A one-dimensional cluster ABC with contact forces

The real line holds one particle A of mass 9, one particle B of mass 4 and a fixed centre C. H = Σpᵢ²/2mᵢ + Σgᵢⱼδ(xᵢ − xⱼ) over three pairs (ħ = 1), where g(AB) = −1, g(AC) = 1 and g(BC) = −1. Is ABC stable, and where is the bottom E of its spectrum?

Decimal bounds, including those on the margin of stability, are rounded outwards (lower ones down, upper ones up). Percentages come from the printed bounds.

A pair of reduced mass μ has the cusp exp(−κ|x|), with κ = −μg: κ(AB) = 1 × 36/13 = 36/13, κ(AC) = −1 × 9 = −9 and κ(BC) = 1 × 4 = 4. So AB is bound at −½ × 36/13 × 1 = −18/13 and BC is bound at −½ × 4 × 1 = −2.

Share each particle's kinetic energy equally among its attractive pairs (one for A, two for B), which then have reduced masses μ(AB) = 72/17 and μ(BC) = 8. Dropping the AC repulsion leaves E ≥ −Σμg²/2 = −104/17 ≥ −6.1177.

Barta: E is at least the least Hψ/ψ of any positive ψ. The product ψ of the three cusps cancels every δ, and decays in each gap at the rate a = Σκ of the pairs spanning it. With vᵢ = −∂ᵢ ln ψ/mᵢ, the three orderings up to reflection have
ordering | a | v | Hψ/ψ = −Σ½mv²
ABC | −81/13, −5 | 9/13, −4/13, 0 | −729/338 − 32/169 = −61/26
ACB | −81/13, 88/13 | 9/13, 0, 22/13 | −729/338 − 968/169 = −205/26
BAC | 88/13, −5 | −22/13, 17/13, 0 | −968/169 − 2601/338 = −349/26
The least value, in BAC, proves E ≥ −349/26 ≥ −13.4231. The rate between A and BC is −81/13, so ψ is not normalizable and is no trial state.

The v need not be a gradient. Squaring ∂ᵢ + mᵢvᵢ proves E ≥ −max Σ½mv² whenever the separation speeds of two neighbours, before and after their exchange, add up to at least −2g: 2 for AB, −2 for AC and 2 for BC. The centre C keeps v = 0. The optimum rounds to this, with v reversed and negated in mirror images.
ordering | v | Σ½mv²
ABC | −0.87, −0.58, 0 | 4.07885
ACB | 0, 0, 1.42 | 4.0328
BAC | −1.18, 0.53, 0 | 4.04885
In ACB, for instance, AC has 0 − 0.53 = −0.53 with CAB and CB has 1.42 + 0.58 = 2 with ABC. Hence E ≥ −4.07885.

For an upper bound, let the rate in a gap depend freely on the two groups that it separates: a = 1.1 for A–BC, 5.3 for B–AC and 3.4 for C–AB.
ordering | probability, rounded to sum to 1 | v | Σ½mv² | contacts Σga
ABC | 0.5408 | −11/90, −0.575, 0 | 0.7285 | −1.1 − 3.4 = −4.5
ACB | 0.3469 | −11/90, 0, 1.325 | 3.578 | 1.1 − 5.3 = −4.2
BAC | 0.1123 | −1.325, 19/90, 0 | 3.712 | −5.3 + 3.4 = −1.9
The unrounded entries give E ≤ −2.0519, and sums of 3, 8 and 24 such functions give −2.3291, −2.5149 and −2.5476 (0.48 s).

Against E ≤ −2.5476, relative gaps are 140% for shared kinetic energy, 427% for Barta and 59% for the unrounded v, whose bound is −4.0492 (5 ms). Dropping the AC repulsion lowers that to −4.332. Uncertified, the optimum's multipliers (and the trial state) give probability 0.226 (0.447) to ABC, 0.402 (0.355) to ACB and 0.372 (0.198) to BAC, while ⟨δ⟩ is 3.53 (2.05) for AB, under 0.01 (0.50) for AC and 4.57 (3.55) for BC.

Thresholds are −2 for A + BC, −18/13 for C + AB and 0 for B + AC. So ABC is stable, by at least 0.5476 and at most 2.0492, against A + BC.